Choosing operators to bound an ionization energy: two C–O σ bonds and one lone pair of the molecule COCC=O with its H6–C1–O2–C3 dihedral at 180°

The molecule C₃H₆O₂ (SMILES COCC=O, with its heavy atoms numbered from the left), with its H6–C1–O2–C3 dihedral at 180°. Bond lengths in Å: C1–O2 1.41; O2–C3 1.40. We keep 6 electrons in 5 atom-centred combinations of RHF/6-31G orbitals, and freeze the other 34. They are 1 = sp(C1→O2), 2 = sp(O2→C1), 3 = sp(O2→C3), 4 = sp(C3→O2), 5 = p(O2).

Let a_p and b_p remove an up and a down electron from orbital p, and E_pq = a_p†a_q + b_p†b_q. Then H = Σ h_pq E_pq + ½ Σ (pq|rs) (E_pq E_rs − δ_qr E_ps) is defined by these rounded integrals, with h_pq = h_qp and (pq|rs) = (qp|rs) = (rs|pq). Any others are set to zero. That can drop small repulsion integrals, apart from their mean field, which we add to h. With that and the rounding, this H is only a model of the active space. Energies are in millihartree.
h11 = −2485, h22 = −4218, h33 = −4200, h44 = −2526, h55 = −3706, h12 = −472, h13 = −124, h14 = −60, h23 = −234, h24 = −127, h34 = −478
(11|11) = 749, (11|22) = 523, (11|33) = 405, (11|44) = 276, (11|55) = 407, (22|22) = 1049, (22|33) = 834, (22|44) = 410, (22|55) = 770, (33|33) = 1044, (33|44) = 527, (33|55) = 770, (44|44) = 767, (44|55) = 412, (55|55) = 761
(12|12) = 15, (13|13) = 5, (15|15) = 6, (23|23) = 79, (24|24) = 5, (25|25) = 75, (34|34) = 15, (35|35) = 72, (45|45) = 7
(11|12) = 26, (11|13) = −12, (11|14) = −10, (11|23) = 17, (11|24) = 17, (22|12) = 5, (22|13) = 15, (22|14) = −3, (22|23) = 28, (22|24) = 30, (22|34) = −16, (33|12) = −15, (33|13) = 32, (33|14) = −3, (33|23) = 30, (33|24) = 13, (33|34) = 4, (44|12) = 2, (44|13) = 18, (44|14) = −10, (44|23) = 20, (44|24) = −15, (44|34) = 26, (55|12) = −5, (55|13) = 19, (55|14) = −2, (55|23) = 6, (55|24) = 17, (55|34) = −6
(12|13) = −2, (12|23) = 7, (12|34) = 3, (13|23) = −3, (14|23) = 2, (15|25) = 6, (15|35) = 6, (15|45) = 3, (23|24) = −3, (23|34) = 7, (24|34) = −2, (25|35) = 31, (25|45) = 6, (35|45) = 6

Let E₁ be the lowest energy of this finite-basis H for 6 electrons with total spin 0 (sector 1), and E₂ that for 5 electrons with total spin 1/2 (sector 2), in the same orbitals. To bound E₂ − E₁ we need both energies from both sides. ⟨H⟩ is linear in the moments γ_pq = ⟨E_pq⟩ and Γ(pq|rs) = ⟨E_pq E_rs⟩ − δ_qr γ_ps, the spin-free one- and two-electron reduced density matrices (RDMs). As H is real, we can take the state to be real, with γ_pq = γ_qp and Γ(pq|rs) = Γ(rs|pq) = Γ(qp|sr). Minimizing ⟨H⟩ over all values of the moments that meet a chosen set of necessary conditions is a semidefinite program, and gives a lower bound (the variational 2-RDM method, or bootstrap).

Our operators are the excitations E_pq, the triplet excitations M_pq = √6 b_p†a_q, the singlet pairs S_pq = b_q a_p + b_p a_q, the triplet pairs T_pq = √6 a_q a_p, the hole pairs S† and T†, and c_p = √2 a_p and c†. The square roots only clear fractions. Averaging a state over all directions of its spin leaves γ and Γ unchanged, so we always do so, for trial states too. Then γ and Γ determine the averages of our operators' products. Normal ordering gives
⟨E_pq†E_rs⟩ = δ_pr γ_qs + Γ(qp|rs)
⟨M_pq†M_rs⟩ = 3δ_pr γ_qs − Γ(qp|rs) − 2Γ(qs|rp)
⟨S_pq†S_rs⟩ = Γ(pr|qs) + Γ(ps|qr)
⟨T_pq†T_rs⟩ = Γ(pr|qs) − Γ(ps|qr)
For holes, add 2δ_pq w_rs + 2δ_rs w_pq − δ_ps w_rq − δ_rq w_ps to each Γ(pq|rs), where w = δ − γ.

The N-representability conditions that we impose are:
- Sum rules, two for the number of electrons and one for the total spin: in sector 1, Σ γ_pp = 6, Σ_r Γ(pq|rr) = 5γ_pq and Σ_r Γ(pr|rq) = −γ_pq, and in sector 2, Σ γ_pp = 5, Σ_r Γ(pq|rr) = 4γ_pq and Σ Γ(pq|qp) = −4.
- Box bounds: 0 ≤ γ_pp ≤ 2, 0 ≤ Γ(pp|qq) ≤ 4, and any other γ is within ±1 and Γ within ±2.
- ⟨A†A⟩ ≥ 0 for each single operator A above.
- The square O†O has ⟨O†O⟩ ≥ 0 for every real combination O of the operators in a chosen basis, so that their moment matrix ⟨A†B⟩ is positive semidefinite. It has a block for each type of operator, and the constant 1 counts as type E. Complete blocks give the P (S, T), Q (S†, T†) and G (E, M) conditions.

This H is small enough to diagonalize, so we do that first. To make a trial state for each sector, we take the main kets of its exact lowest state, and optimize and round their amplitudes. Each trial state, which we don't normalize, gives an upper bound. In its kets, pq creates the singlet pair a_p†b_q† + a_q†b_p†, pp creates a_p†b_p†, and a lone p creates a_p†.
ψ₁ = 200|22 33 55⟩ + 195|22 34 55⟩ + 189|12 33 55⟩ + 167|12 34 55⟩ + 130|22 44 55⟩ + 123|11 33 55⟩ + 98|12 44 55⟩ + 94|11 34 55⟩ + 50|11 44 55⟩ − 12|13 22 55⟩ − 10|14 22 55⟩ − 9|24 33 55⟩ − 7|14 33 55⟩ − 6|11 22 33⟩ − 6|22 33 44⟩ − 5|11 22 55⟩ + 5|14 23 55⟩ − 5|33 44 55⟩ − 4|11 22 34⟩ − 4|12 33 44⟩ − 2|11 22 44⟩ + 2|11 23 55⟩ − |14 22 33⟩
Its energy is U₁ ≈ −14293.674, and its correlation energy, counted from the determinant of its most occupied natural orbitals, is 39. The orbitals hold 0.73, 1.27, 1.24, 0.76 and 2.00 electrons.

ψ₂ = 200|22 33 5⟩ + 155|22 34 5⟩ + 150|12 33 5⟩ + 95|12 34 5⟩ + 79|22 44 5⟩ + 74|11 33 5⟩ + 46|12 44 5⟩ + 45|11 34 5⟩ + 18|11 44 5⟩ + 9|22 35 4⟩ + 9|25 33 1⟩ + 5|13 45 2⟩ + 5|15 24 3⟩ − 4|13 22 5⟩ − 3|11 22 5⟩ − 3|13 44 5⟩ − 3|23 44 5⟩ − 3|33 44 5⟩ + 2|11 35 4⟩ + 2|25 44 1⟩
Its energy is U₂ ≈ −13821.815, and its correlation energy, counted from the determinant of its most occupied natural orbitals, is 32. The orbitals hold 0.56, 1.44, 1.42, 0.58 and 1.00 electrons. We also solve each sector with complete blocks beforehand, and use those bounds and the exact energies to decide when to stop.

Each sector's gap is its U minus its lower bound, a gain is a rise of that bound, and the window on E₂ − E₁ is the sum of the two gaps. We use one basis for both sectors. We start with the operators that come nearest to annihilating ψ₁:
Block E: E51, E52, E53, E54
Block M: M51, M52, M53, M54, M55
Block S: S11, S44
Block S†: S15†, S25†, S35†, S45†, S55†
Block T: T12, T34
Block T†: all but T13†, T14†, T23† and T24†
Block c†: c5†
The bounds are then −17298 and −16959.

At each step we look for single operators or groups of up to three that would rule out either sector's minimizer, and shortlist them by cheap estimates that use the trial states. We try each candidate by solving both sectors again, and keep the one that narrows the window most per operator. Those that we show or work through are picked afterwards: the winner, the best for each sector alone, and a sample that favours the better ones. We give each with the lowest eigenvalue that its block would have at each sector's minimizer. It can gain only where that is negative. Choices are made before rounding, and ties or very near ties are broken arbitrarily. Gains, losses and computed bounds follow from the rounded gaps, so a very small gain or loss shows as zero. Moments, matrix entries, weights and other diagnostics are each rounded from unrounded values, so they can disagree in the last digits, or show as zero when small. Numbers are computed in floating point unless they are called proved. Proved bounds are rounded outwards, and their differences come from the printed numbers. By the minimizer we mean the optimal moments, taken near their analytic centre if they aren't unique.

The dual solution is a certificate: it writes ⟨H⟩ as the bound plus nonnegative terms, such as weighted squares. A term's slack is its value in ψ, so the slacks add up to the gap and show where the bound, or ψ, falls short. In a tight certificate, an operator's square can therefore have a large weight only if the operator nearly annihilates ψ. A certificate's split into squares isn't unique, so squares that we quote in different places can come from different splits.

Step 1. The gaps are 3004 and 3137. We try 23 candidates, and show 7.
Sector 1. Slack in each block or other part of the certificate, leaving out any that rounds to zero: box bounds 2617, single operators 371, S 16.
Sector 1. Terms with most slack, taking at most one from each block: 87(2 − Γ(23|55)) has 168; 79(2 + Γ(23|23)) has 158; 75(2 + Γ(25|25)) has 149.
The minimizer in sector 2 has Γ(15|25) = −2 (0.00 in ψ₂; coefficient 12 in ⟨H⟩, counting every term with this moment) and Γ(15|35) = −2 (0.00 in ψ₂; coefficient 12 in ⟨H⟩). For A = M51, B = M25 and C = M35,
⟨A†A⟩ = 3γ11 − 2Γ(11|55) − Γ(15|51) = 0.00
⟨A†B⟩ = −3Γ(15|25) = 6, ⟨B†B⟩ = 3γ55 − 2Γ(22|55) − Γ(25|52) = 0.00
⟨A†C⟩ = −3Γ(15|35) = 6, ⟨B†C⟩ = −2Γ(23|55) − Γ(25|53) = −3.00, ⟨C†C⟩ = 3γ55 − 2Γ(33|55) − Γ(35|53) = 0.01
So O = A − 0.8B − 0.8C has ⟨O†O⟩ = −23, against 1.9 in ψ₂.
add | eigenvalue in sector 1 | in sector 2 | gain in sector 1 | in sector 2
E25, E35 | −5.5 | −6.0 | 509 | 512
M25 | −11 | −11 | 242 | 290
M25, M35 | −17 | −18 | 514 | 576
S24 | −3.5 | −4.0 | 164 | 128
S34 | −3.1 | −4.0 | 86 | 88
S33† | −4.0 | −4.0 | 144 | 144
T14† | −5.7 | −2.2 | 98 | 9
We keep M25 and M35.

Step 2. The gaps are 2490 and 2561. We try 23 candidates, and show 6.
Sector 1. The off-diagonal moments that lower the minimizer's energy most, relative to ψ₁, are γ23 = 0.98 (0.04 in ψ₁; coefficient −468 in ⟨H⟩), γ24 = 1 (0.00 in ψ₁; coefficient −254 in ⟨H⟩) and γ13 = 1 (−0.01 in ψ₁; coefficient −248 in ⟨H⟩).
The minimizer in sector 2 has Γ(15|45) = −2 (0.00 in ψ₂; coefficient 6 in ⟨H⟩), γ11 = 1, γ55 = 1, Γ(11|55) = 1.57, Γ(15|51) = −0.14, Γ(44|55) = 1.57 and Γ(45|54) = −0.14. For O = M45 − M51,
⟨O†O⟩ = [3γ55 − 2Γ(44|55) − Γ(45|54)] + [3γ11 − 2Γ(11|55) − Γ(15|51)] + 6Γ(15|45) = 0.00 + 0.00 − 12.00 = −12.00, against 2.9 in ψ₂.
add | eigenvalue 1 | eigenvalue 2 | gain 1 | gain 2
M45 | −8.2 | −9.5 | 246 | 324
S12 | −3.1 | −3.6 | 82 | 83
S22, S33 | −10 | −10 | 233 | 238
S33 | −5.7 | −5.7 | 40 | 40
S55 | −4.0 | −4.9 | 26 | 26
T14† | −5.7 | −4.2 | 98 | 14
We keep M45, which moves an electron from p(O2) to sp(C3→O2) and flips its spin. The operator M45 + 1.6 M35 puts an electron into the bonding combination of sp(C3→O2) and sp(O2→C3), φ4 + 1.6φ3 (where φ_p is orbital p), which already holds 1.99 electrons. So its square averages to only 0.075 in ψ₂, against 2.1 for M45 alone. The new certificate in sector 2 has M45 in the square of M35 + 0.58 M45 + 0.45 M25 − 0.022 M54 + …, with weight 94, and its cross terms with M45 supply all of the coefficient 7 of Γ(45|45) in ⟨H⟩.

Step 3. The gaps are 2244 and 2237. We try 24 candidates, and show 7.
Sector 2. Slack by part: box bounds 1847, single operators 187, E 10, M 119, S 18, S† 30, T† 26.
Sector 2. Terms with most slack: 79(2 + Γ(23|23)) has 158; 146(1 − γ14) has 146; 60(2 − Γ(11|13)) has 120.
Sector 2. Off the diagonal, the energy is lowered most by γ23 = 0.88 (0.00 in ψ₂; coefficient −468 in ⟨H⟩), γ13 = 1 (−0.01 in ψ₂; coefficient −248 in ⟨H⟩), Γ(23|23) = −2 (0.00 in ψ₂; coefficient 79 in ⟨H⟩) and Γ(13|33) = −2 (−0.01 in ψ₂; coefficient 64 in ⟨H⟩).
The minimizer in sector 2 has Γ(15|15) = −2 (0.00 in ψ₂; coefficient 6 in ⟨H⟩), γ11 = 0.95, γ55 = 1.42, Γ(11|55) = 1.36 and Γ(15|51) = 0.13. For O = M51 − 0.9 M15,
⟨O†O⟩ = [3γ11 − 2Γ(11|55) − Γ(15|51)] + 0.81[3γ55 − 2Γ(11|55) − Γ(15|51)] + 5.4Γ(15|15) = 0.00 + 1.14 − 10.80 = −9.66, against 2.5 in ψ₂.
add | eigenvalue 1 | eigenvalue 2 | gain 1 | gain 2
E11, E13 | −2.5 | −2.4 | 207 | 135
M15 | −6.5 | −7.2 | 183 | 277
S13 | −3.5 | −3.5 | 158 | 118
S14 | −5.7 | −5.7 | 56 | 56
S22 | −5.6 | −5.7 | 40 | 40
S24 | −3.5 | −3.7 | 137 | 119
T14† | −4.1 | −1.8 | 56 | 0
We keep M15, which moves an electron from p(O2) to sp(C1→O2) and flips its spin. The operator M15 + 1.6 M25 puts an electron into the bonding combination of sp(C1→O2) and sp(O2→C1), φ1 + 1.6φ2, which already holds 1.99 electrons. So its square averages to only 0.064 in ψ₂, against 2.1 for M15 alone. The new certificate in sector 2 has M15 in the square of M25 + 0.74 M35 + 0.44 M15 − 0.04 M51 + …, with weight 63, and its cross terms with M15 supply all of the coefficient 6 of Γ(15|15) in ⟨H⟩.

Step 4. The gaps are 2061 and 1960. We try 20 candidates, and show 8.
Sector 1. Terms with most slack: the square of M15 + 0.85 M45 − 0.16 M35 − 0.08 M51 + … with weight 34 has 258; 79(2 + Γ(23|23)) has 158.
The minimizer in sector 1 has Γ(24|44) = 2 (0.01 in ψ₁; coefficient −30 in ⟨H⟩), Γ(22|44) = 2.00, Γ(24|42) = −1.00 and Γ(44|44) = 0. For O = S44 − 0.9 S24,
⟨O†O⟩ = 2Γ(44|44) + 0.81[Γ(22|44) + Γ(24|42)] − 3.6Γ(24|44) = 0.00 + 0.81 − 7.20 = −6.39, against 0.82 in ψ₁.
add | eigenvalue 1 | eigenvalue 2 | gain 1 | gain 2
S12 | −3.1 | −3.6 | 83 | 84
S22 | −5.7 | −5.7 | 40 | 40
S22, S33 | −10 | −10 | 238 | 238
S24 | −3.5 | −3.5 | 138 | 114
S22† | −0.025 | −0.24 | 1 | 8
T13† | −1.1 | −3.1 | 0 | 6
T14† | −1.4 | 0 | 14 | 0
T23† | −5.7 | −5.7 | 98 | 79
We keep S24, which takes a singlet pair from sp(O2→C1) and sp(C3→O2).

Step 5. The gaps are 1923 and 1846. We try 22 candidates, and show 9.
Sector 1. Slack by part: box bounds 1235, single operators 346, M 253, S 89.
The minimizer in sector 2 has Γ(23|23) = −2 (0.00 in ψ₂; coefficient 79 in ⟨H⟩), Γ(12|32) = −2 (0.00 in ψ₂; coefficient 14 in ⟨H⟩), Γ(13|33) = −2 (−0.01 in ψ₂; coefficient 64 in ⟨H⟩), Γ(11|33) = 1.20, Γ(13|31) = −0.55, Γ(22|22) = 0 and Γ(33|33) = 0. For O = S22 + S33 + 0.9 S13,
⟨O†O⟩ = 2Γ(22|22) + 2Γ(33|33) + 0.81[Γ(11|33) + Γ(13|31)] + 4Γ(23|23) + 3.6Γ(12|32) + 3.6Γ(13|33) = 0.00 + 0.00 + 0.53 − 8.00 − 7.20 − 7.20 = −21.87, against 4.2 in ψ₂.
add | eigenvalue 1 | eigenvalue 2 | gain 1 | gain 2
M11, M12 | −7.6 | −7.2 | 122 | 103
M11, M13 | −7.6 | −7.3 | 201 | 134
M11, M31 | −4.7 | −5.2 | 133 | 108
S13, S22, S33 | −13 | −13 | 520 | 543
S33 | −6.7 | −6.7 | 67 | 68
S34 | −3.7 | −5.0 | 89 | 102
S33† | −0.030 | −0.22 | 1 | 6
T13 | −1.1 | −0.45 | 0 | 0
T13† | −1.1 | −3.1 | 0 | 6
We keep S13, S22 and S33.

Step 6. The gaps are 1403 and 1303. We try 24 candidates, and show 9.
Sector 1. Slack by part: box bounds 652, single operators 235, M 286, S 230.
Sector 1. Terms with most slack: the square of M15 + 0.99 M45 − 0.09 M54 − 0.09 M51 + … with weight 29 has 231; the square of S44 + 0.82 S11 + 0.68 S33 + 0.56 S22 + … with weight 41 has 139.
Sector 2. Slack by part: box bounds 897, single operators 99, E 1, M 73, S 192, S† 18, T† 23.
The minimizer in sector 2 has Γ(23|24) = 2 (0.00 in ψ₂; coefficient −6 in ⟨H⟩), Γ(23|44) = 2 (−0.01 in ψ₂; coefficient 40 in ⟨H⟩), Γ(24|43) = 2 (0.00 in ψ₂; coefficient −4 in ⟨H⟩), Γ(22|22) = 0.10, Γ(22|24) = −0.22, Γ(22|44) = 1.16, Γ(24|42) = −0.16, Γ(33|44) = 0.45 and Γ(34|43) = 0.45. For O = S34 − 0.8 S22 − 0.7 S24,
⟨O†O⟩ = [Γ(33|44) + Γ(34|43)] + 1.28Γ(22|22) + 0.49[Γ(22|44) + Γ(24|42)] − 3.2Γ(23|24) − 1.4[Γ(23|44) + Γ(24|43)] + 2.24Γ(22|24) = 0.90 + 0.13 + 0.49 − 6.40 − 5.60 − 0.49 = −10.97, against 2.4 in ψ₂.
add | eigenvalue 1 | eigenvalue 2 | gain 1 | gain 2
S12 | −5.9 | −6.6 | 103 | 122
S23 | −9.2 | −8.9 | 106 | 106
S34 | −5.9 | −6.5 | 109 | 129
S14† | −0.035 | 0 | 0 | 0
S22† | −0.030 | −0.21 | 0 | 5
T13 | −1.1 | −0.46 | 0 | 0
T24 | −1.1 | −0.54 | 0 | 0
T24† | −1.1 | −3.4 | 0 | 7
c1, c2, c3 | −1.0 | −1.0 | 231 | 207
We keep S34, which takes a singlet pair from sp(O2→C3) and sp(C3→O2).

Step 7. The gaps are 1294 and 1174. We try 22 candidates, and show 7.
The minimizer in sector 2 has Γ(33|33) = 0.07 (0.94 in ψ₂), Γ(22|22) = 0.10 (0.99 in ψ₂), Γ(23|23) = −0.079, Γ(25|25) = −0.24, Γ(35|35) = −0.23 and Γ(55|55) = 1.60. For O = S33 + 0.9 S22 + 0.3 S55,
⟨O†O⟩ = 2Γ(33|33) + 1.62Γ(22|22) + 0.18Γ(55|55) + 3.6Γ(23|23) + 1.2Γ(35|35) + 1.08Γ(25|25) = 0.14 + 0.16 + 0.29 − 0.28 − 0.28 − 0.26 = −0.23, against 3.5 in ψ₂.
add | eigenvalue 1 | eigenvalue 2 | gain 1 | gain 2
M11 | 0 | −0.37 | 0 | 2
M11, M12 | −7.6 | −7.2 | 121 | 101
M11, M12, M23 | −9.0 | −8.8 | 136 | 111
M21, M24, M31 | −14 | −12 | 94 | 54
S12 | −7.5 | −7.6 | 146 | 128
S55 | −0.0018 | −0.25 | 0 | 7
T14 | −5.6 | −2.8 | 97 | 0
We keep S12, which takes a singlet pair from sp(C1→O2) and sp(O2→C1). The new certificate in sector 1 has S12 in the square of S11 + 0.67 S12 − 0.5 S13 + 0.29 S24 + …, with weight 18, and its cross terms with S12 supply 48 of the coefficient 52 of Γ(11|12) in ⟨H⟩.

Step 8. The gaps are 1148 and 1046. We try 23 candidates, and show 10.
Sector 2. Terms with most slack: the square of S44 + 0.89 S33 + 0.76 S22 + 0.75 S11 + … with weight 27 has 149; 788(1 − γ12) has 92.
The minimizer in sector 2 has Γ(23|34) = −2 (−0.01 in ψ₂; coefficient 14 in ⟨H⟩), Γ(24|33) = 0.75 (0.01 in ψ₂; coefficient 26 in ⟨H⟩), Γ(22|33) = 1.13, Γ(23|32) = −1.04, Γ(33|44) = 0.44 and Γ(34|43) = 0.44. For O = T34 + 0.7 T23,
⟨O†O⟩ = [Γ(33|44) − Γ(34|43)] + 0.49[Γ(22|33) − Γ(23|32)] + 1.4[Γ(23|34) − Γ(24|33)] = 0.00 + 1.06 − 3.85 = −2.79, against 1.5 in ψ₂.
add | eigenvalue 1 | eigenvalue 2 | gain 1 | gain 2
S14 | −4.3 | −6.3 | 79 | 56
S23 | −11 | −9.2 | 167 | 131
T13 | −1.8 | −3.7 | 10 | 31
T14 | −5.7 | −2.8 | 98 | 0
T23 | −1.4 | −2.7 | 14 | 34
T13† | −0.66 | −3.5 | 4 | 8
T14† | −1.4 | 0 | 14 | 0
T23† | −5.7 | −5.9 | 98 | 81
c1, c2, c3 | −1.0 | −1.0 | 275 | 204
c2, c3, c4 | −1.0 | −0.87 | 269 | 183
We keep S23, which takes a singlet pair from sp(O2→C1) and sp(O2→C3). The operator S23 − 1.3 S13 takes an electron from the antibonding combination of sp(O2→C1) and sp(C1→O2), φ2 − 1.3φ1, which holds only 0.019 electrons. So its square averages to only 0.032 in ψ₁, against 0.75 for S23 alone. The new certificate in sector 1 has S23 in the square of S22 + 0.97 S33 − 0.84 S23 + 0.36 S13 − 0.18 S12 + …, with weight 45, and its cross terms with S23 supply all of the coefficient 14 of Γ(12|23) in ⟨H⟩.

Step 9. The gaps are 981 and 915. We try 24 candidates, and show 7.
The minimizer in sector 1 has γ11 = 1.000 (0.73 in ψ₁), Γ(11|11) = 0.002 (0.19 in ψ₁), γ55 = 1.996, Γ(15|15) = −0.033 and Γ(55|55) = 1.996. For O = S11† + S55†,
⟨O†O⟩ = [4 − 4γ11 + 2Γ(11|11)] + [4 − 4γ55 + 2Γ(55|55)] + 4Γ(15|15) = 0.004 + 0.008 − 0.132 = −0.120, against 1.4 in ψ₁.
add | eigenvalue 1 | eigenvalue 2 | gain 1 | gain 2
S14 | −7.2 | −6.6 | 399 | 56
S11† | −0.060 | 0 | 1 | 0
S23† | −0.055 | −0.15 | 1 | 2
T14 | −1.8 | −2.8 | 26 | 0
T23† | −1.8 | −5.0 | 26 | 65
c1, c2, c4 | −0.93 | −1.1 | 177 | 136
c1, c3, c4 | −0.93 | −1.2 | 180 | 128
We keep S14, which takes a singlet pair from sp(C1→O2) and sp(C3→O2). The operator S14 − 0.8 S13 takes an electron from the antibonding combination of sp(C3→O2) and sp(O2→C3), φ4 − 0.8φ3, which holds only 0.019 electrons. So its square averages to only 0.013 in ψ₁, against 0.25 for S14 alone. The new certificate in sector 1 has S14 in the square of S14 − 0.65 S13 − 0.62 S24 + 0.03 S23 + …, with weight 90, and its cross terms with S14 supply all of the coefficient 6 of Γ(12|43) in ⟨H⟩.

Step 10. The gaps are 582 and 859. We try 25 candidates, and show 9.
The minimizer in sector 2 has Γ(11|24) = −2 (0.01 in ψ₂; coefficient 34 in ⟨H⟩), Γ(12|41) = 2 (−0.01 in ψ₂; coefficient 0 in ⟨H⟩), Γ(11|22) = 0.30, Γ(11|44) = 0.00, Γ(12|21) = 0.30 and Γ(14|41) = 0.00. For O = T12 + T14,
⟨O†O⟩ = [Γ(11|22) − Γ(12|21)] + [Γ(11|44) − Γ(14|41)] + 2[Γ(11|24) − Γ(12|41)] = 0.00 + 0.00 − 8.00 = −8.00, against 0.49 in ψ₂.
add | eigenvalue 1 | eigenvalue 2 | gain 1 | gain 2
M24 | −0.021 | −0.064 | 1 | 1
S22†, S23†, S33† | −0.45 | −2.6 | 19 | 116
S23† | 0 | −0.15 | 0 | 2
S34†, S44† | −1.6 | −0.87 | 140 | 42
S44† | −0.22 | 0 | 7 | 0
T13 | −2.6 | −3.8 | 10 | 13
T13, T14, T23 | −10 | −9.0 | 129 | 160
T14 | −5.5 | −5.7 | 82 | 82
T23† | −5.7 | −5.0 | 85 | 65
We keep T14, which takes a triplet pair from sp(C1→O2) and sp(C3→O2).

Step 11. The gaps are 500 and 777. We try 26 candidates, and show 6.
Sector 1. Terms with most slack: the square of S33 + 0.97 S22 + 0.74 S44 + 0.74 S11 + … with weight 26 has 86; the square of M24 with weight 89 has 68; the square of M31 with weight 83 has 64.
The minimizer in sector 2 has Γ(12|34) = −2 (0.83 in ψ₂; coefficient 6 in ⟨H⟩) and Γ(14|32) = 1.45 (−0.41 in ψ₂; coefficient 4 in ⟨H⟩). For A = T13, B = T23 and C = T24,
⟨A†A⟩ = Γ(11|33) − Γ(13|31) = 1.52
⟨A†B⟩ = Γ(12|33) − Γ(13|32) = 4, ⟨B†B⟩ = Γ(22|33) − Γ(23|32) = 2.38
⟨A†C⟩ = Γ(12|34) − Γ(14|32) = −3.45, ⟨B†C⟩ = Γ(22|34) − Γ(23|42) = 3.74, ⟨C†C⟩ = Γ(22|44) − Γ(24|42) = 1.29
So O = A − B + C has ⟨O†O⟩ = −17, against 0.3 in ψ₂.
add | eigenvalue 1 | eigenvalue 2 | gain 1 | gain 2
E45 | −0.026 | 0.10 | 1 | 0
M32, M42 | −2.6 | −0.61 | 75 | 5
S33† | −0.094 | −0.21 | 1 | 4
S34†, S44† | −1.6 | −0.93 | 136 | 43
T13, T23, T24 | −5.8 | −7.3 | 94 | 282
T23 | −2.5 | −3.7 | 8 | 35
We keep T13, T23 and T24. The operator T23 − 1.6 T13 takes an electron from the antibonding combination of sp(O2→C1) and sp(C1→O2), φ2 − 1.6φ1, which holds only 0.013 electrons. So its square averages to only 0.10 in ψ₂, against 3.0 for T23 alone. The new certificate in sector 2 has T23 in the square of T23 − 0.62 T24 − 0.6 T13 + 0.03 T14 + …, with weight 53, and its cross terms with T23 supply 3.0 of the coefficient 6 of Γ(12|43) in ⟨H⟩.

Step 12. The gaps are 406 and 495. We try 32 candidates, and show 9.
The minimizer in sector 2 has Γ(33|34) = 0.26 (0.66 in ψ₂; coefficient 8 in ⟨H⟩) and Γ(33|33) = 0.40 (0.94 in ψ₂). For A = S34†, B = S33† and C = S44†,
⟨A†A⟩ = 2 − γ33 − γ44 + Γ(33|44) + Γ(34|43) = 0.52
⟨A†B⟩ = −2γ34 + 2Γ(33|34) = −1.47, ⟨B†B⟩ = 4 − 4γ33 + 2Γ(33|33) = 0
⟨A†C⟩ = −2γ34 + 2Γ(34|44) = −1.96, ⟨B†C⟩ = 2Γ(34|34) = 0.03, ⟨C†C⟩ = 4 − 4γ44 + 2Γ(44|44) = 1.36
So O = A + 0.8B + 0.6C has ⟨O†O⟩ = −3.7, against 0.06 in ψ₂.
add | eigenvalue 1 | eigenvalue 2 | gain 1 | gain 2
E15 | −0.0085 | −0.0028 | 0 | 0
E45 | −0.013 | −0.0030 | 0 | 0
M13, M24 | −2.6 | −1.1 | 143 | 57
M13, M24, M32 | −2.7 | −1.5 | 171 | 78
M14, M24 | −2.6 | −1.0 | 133 | 48
S33† | −0.22 | −0.045 | 5 | 1
S33†, S34†, S44† | −2.5 | −1.8 | 166 | 148
S34†, S44† | −1.8 | −1.1 | 140 | 67
S44† | −0.22 | 0 | 5 | 0
We keep S33†, S34† and S44†. To see why S34† and S44† go together, note that S34†|12 34 55⟩ = −S44†|12 33 55⟩ and S34†|14 23 55⟩ = 0.5 S44†|12 33 55⟩. In ψ₁, |12 34 55⟩, |14 23 55⟩ and |12 33 55⟩ have amplitudes 167, 5 and 189, so they cancel in S34† + 0.87 S44†. Its square averages to 0.009 in ψ₁, against 1.1 for S34† alone. The new certificate in sector 1 has S44† in the square of S34† + 0.97 S44† + 0.08 S55† + 0.06 S33†, with weight 79, and its cross terms with S44† supply −307 of the coefficient −956 of γ34 in ⟨H⟩.

Step 13. The gaps are 240.3 and 347. We try 26 candidates, and show 7.
Sector 1. Slack by part: single operators 28, M 36, S 119, S† 5, T 52.
Sector 1. Terms with most slack: the square of S22 + 0.74 S11 + 0.73 S33 + 0.48 S23 + … with weight 38 has 85; the square of T14 + 0.57 T23 − 0.39 T13 − 0.36 T24 + … with weight 64 has 46.
The minimizer in sector 1 has Γ(45|45) = −0.203 (−0.01 in ψ₁; coefficient 7 in ⟨H⟩), γ44 = 0.805, γ55 = 1.77 and Γ(45|54) = −0.781. For O = E54 + 0.2 E45,
⟨O†O⟩ = [γ44 + Γ(45|54)] + 0.04[γ55 + Γ(45|54)] + 0.4Γ(45|45) = 0.0240 + 0.0396 − 0.0812 = −0.0176, against 0.044 in ψ₁.
add | eigenvalue 1 | eigenvalue 2 | gain 1 | gain 2
E25 | −0.00030 | −0.080 | 0.0 | 1
E45 | −0.025 | −0.019 | 0.1 | 0
S55 | −0.32 | −0.94 | 12.9 | 17
S22† | −1.6 | −1.5 | 44.6 | 43
S23† | −0.88 | −0.75 | 29.5 | 29
T13† | −0.043 | 0 | 2.1 | 0
T23† | −0.018 | −0.45 | 0.3 | 8
We keep S22†, which puts a singlet pair into sp(O2→C1).

Step 14. The gaps are 195.7 and 304. We try 27 candidates, and show 6.
Sector 2. Terms with most slack: the square of M55 with weight 20 has 61; the square of M55 with weight 20 has 61; the square of E51 + 0.96 E52 − 0.46 E54 + … with weight 16 has 30.
The minimizer in sector 1 has Γ(23|33) = −0.22 (0.03 in ψ₁; coefficient 60 in ⟨H⟩), Γ(22|33) = 0.90 (1.53 in ψ₁), γ23 = 0.20 (0.04 in ψ₁; coefficient −468 in ⟨H⟩), γ22 = 1.20, γ33 = 1.23, Γ(23|32) = −0.47 and Γ(33|33) = 0.61. For O = S23† + 0.8 S33†,
⟨O†O⟩ = [2 − γ22 − γ33 + Γ(22|33) + Γ(23|32)] + 0.64[4 − 4γ33 + 2Γ(33|33)] + 1.6[2Γ(23|33) − 2γ23] = 0.00 + 0.19 − 1.34 = −1.15, against 0.49 in ψ₁.
add | eigenvalue 1 | eigenvalue 2 | gain 1 | gain 2
M24 | −0.0017 | −0.13 | 0.0 | 4
M31, M32 | −0.20 | −0.66 | 8.3 | 27
S12† | −0.15 | −0.83 | 5.5 | 25
S14† | −0.19 | −0.21 | 14.2 | 5
S23† | −0.91 | −1.0 | 44.9 | 42
T13† | −0.028 | 0 | 1.2 | 0
We keep S23†, which puts a singlet pair into sp(O2→C1) and sp(O2→C3). The new certificate in sector 1 has S23† in the square of S23† + 0.51 S33† + 0.31 S22† − 0.28 S44† + …, with weight 68, and its cross terms with S23† supply −225 of the coefficient −468 of γ23 in ⟨H⟩.

Step 15. The gaps are 150.8 and 262.4. We try 25 candidates, and show 6.
The minimizer in sector 2 has Γ(12|22) = 0.39 (0.67 in ψ₂; coefficient 10 in ⟨H⟩) and Γ(22|22) = 0.44 (0.99 in ψ₂). For A = S12†, B = S22† and C = S11†,
⟨A†A⟩ = 2 − γ11 − γ22 + Γ(11|22) + Γ(12|21) = 1.02
⟨A†B⟩ = −2γ12 + 2Γ(12|22) = −1.07, ⟨B†B⟩ = 4 − 4γ22 + 2Γ(22|22) = 0.24
⟨A†C⟩ = −2γ12 + 2Γ(11|12) = −1.73, ⟨B†C⟩ = 2Γ(12|12) = 0.14, ⟨C†C⟩ = 4 − 4γ11 + 2Γ(11|11) = 1.95
So O = A + 0.9B + 0.6C has ⟨O†O⟩ = −1.9, against 0.09 in ψ₂.
add | eigenvalue 1 | eigenvalue 2 | gain 1 | gain 2
E45 | −0.0032 | −0.044 | 0.1 | 0.8
M31, M32 | −0.095 | −0.60 | 2.6 | 26.2
M34 | −0.019 | −0.061 | 0.6 | 0.4
S11†, S12† | −0.57 | −0.95 | 49.2 | 63.6
S14† | −0.14 | −0.056 | 11.6 | 2.0
T15, T25 | 0 | −1.2 | 0.0 | 36.8
We keep S11† and S12†. Note that S12†|12 34 5⟩ = −S11†|22 34 5⟩. These kets have amplitudes 95 and 155 in ψ₂, so they cancel in S12† + 0.61 S11†. Its square averages to 0.014 in ψ₂, against 0.91 for S12† alone. The new certificate in sector 2 has S11† in the square of S12† + 0.78 S22† + 0.62 S11† − 0.46 S23† + …, with weight 62, and its cross terms with S11† supply −155 of the coefficient −944 of γ12 in ⟨H⟩.

Step 16. The gaps are 101.6 and 198.8. We try 28 candidates, and show 7.
Sector 1. Slack by part: M 12, S 29, S† 19, T 41, T† 1.
Sector 1. Terms with most slack: the square of T14 + 0.6 T23 − 0.47 T13 − 0.46 T24 + … with weight 73 has 33; the square of S14 + 0.66 S23 − 0.54 S13 − 0.49 S24 + … with weight 92 has 11.
Sector 2. Terms with most slack: the square of S23† + 0.18 S33† + 0.15 S22† − 0.13 S11† + … with weight 146 has 20; the square of M55 with weight 6.4 has 19.
The minimizer in sector 1 has Γ(22|33) = 1.15 (1.53 in ψ₁). For A = S23† and B = S13†,
⟨A†A⟩ = 2 − γ22 − γ33 + Γ(22|33) + Γ(23|32) = 0.01
⟨A†B⟩ = −γ12 + Γ(12|33) + Γ(13|32) = −0.34, ⟨B†B⟩ = 2 − γ11 − γ33 + Γ(11|33) + Γ(13|31) = 0.58
So O = A + 0.5B has ⟨O†O⟩ = −0.19, against 0.026 in ψ₁.
add | eigenvalue 1 | eigenvalue 2 | gain 1 | gain 2
E15 | 0.031 | −0.17 | 0.0 | 5.4
E35 | 0.026 | −0.16 | 0.0 | 5.7
E45 | 0.029 | −0.17 | 0.0 | 5.3
M12 | −0.00063 | −0.0034 | 0.1 | 0.1
M41 | −0.0074 | −0.032 | 0.5 | 0.4
S13† | −0.15 | −0.58 | 18.6 | 46.1
S24† | −0.15 | −0.58 | 18.4 | 45.9
We keep S13†, which puts a singlet pair into sp(C1→O2) and sp(O2→C3). Note that S23†|12 34 5⟩ = −S13†|22 34 5⟩. These kets have amplitudes 95 and 155 in ψ₂, so they cancel in S23† + 0.61 S13†. Its square averages to 0.0065 in ψ₂, against 0.13 for S23† alone. The new certificate in sector 2 has S13† in the square of S23† + 0.36 S13† − 0.23 S12† + 0.09 S33† + …, with weight 140, and its cross terms with S13† supply 17 of the coefficient 64 of Γ(13|33) in ⟨H⟩.

With 24 operators added, the gaps are 83.0 and 152.7. We stop here to keep the program small. Complete blocks would leave 1.071 and 5.04. This is what each of the earlier choices is now worth:
operators | loss in sector 1 if removed | in sector 2
M25, M35 | 193.1 | 567
M45 | 82.0 | 273
M15 | 44.3 | 205
S24 | 238 | 296
S13, S22, S33 | 173.5 | 442
S34 | 92.3 | 204
S12 | 46.7 | 216
S23 | 111.0 | 179
S14 | 26.4 | 68.7
T14 | 39.1 | 36.9
T13, T23, T24 | 105.1 | 128.5
S33†, S34†, S44† | 116.3 | 151
S22† | 64.9 | 130.7
S23† | 40.0 | 75.4
S11†, S12† | 61.7 | 103.0

The sum-of-squares certificate for the conditions that we chose, rounded to rational numbers and verified in exact arithmetic, proves E₁ ≥ −14376.7. These are some of its main squares:
weight | operator | slack
102 | S34 − 0.72 S33 − 0.59 S44 + 0.06 S14 + … | 3
88 | S11† + 0.93 S12† + 0.14 S55† − 0.03 S34† + … | 5
70 | T23 − 0.49 T24 − 0.41 T13 + 0.1 T12 + … | 17
56 | M35 + 0.81 M45 + 0.47 M25 + 0.32 M15 + … | 5

The sum-of-squares certificate for the conditions that we chose, rounded to rational numbers and verified in exact arithmetic, proves E₂ ≥ −13974.6. These are some of its main squares:
weight | operator | slack
275 | S35† + 0.5 S45† + 0.2 S25† + 0.17 S15† | 4
110 | M35 + 0.79 M45 + 0.37 M25 + 0.24 M15 + … | 8
89 | M25 + 0.68 M15 + 0.09 M51 − 0.07 M53 + … | 5
84 | S12 − 0.86 S22 + 0.25 S23 − 0.06 S24 + … | 9

With the trial states, we have proved −14376.7 ≤ E₁ ≤ −14293.6 and −13974.6 ≤ E₂ ≤ −13821.8, and so 319.0 ≤ E₂ − E₁ ≤ 554.9. In particular, sector 1 is the lower. This holds for this rounded H, and is not a bound for the real molecule. Our earlier diagonalization gave E₂ − E₁ ≈ 471.5.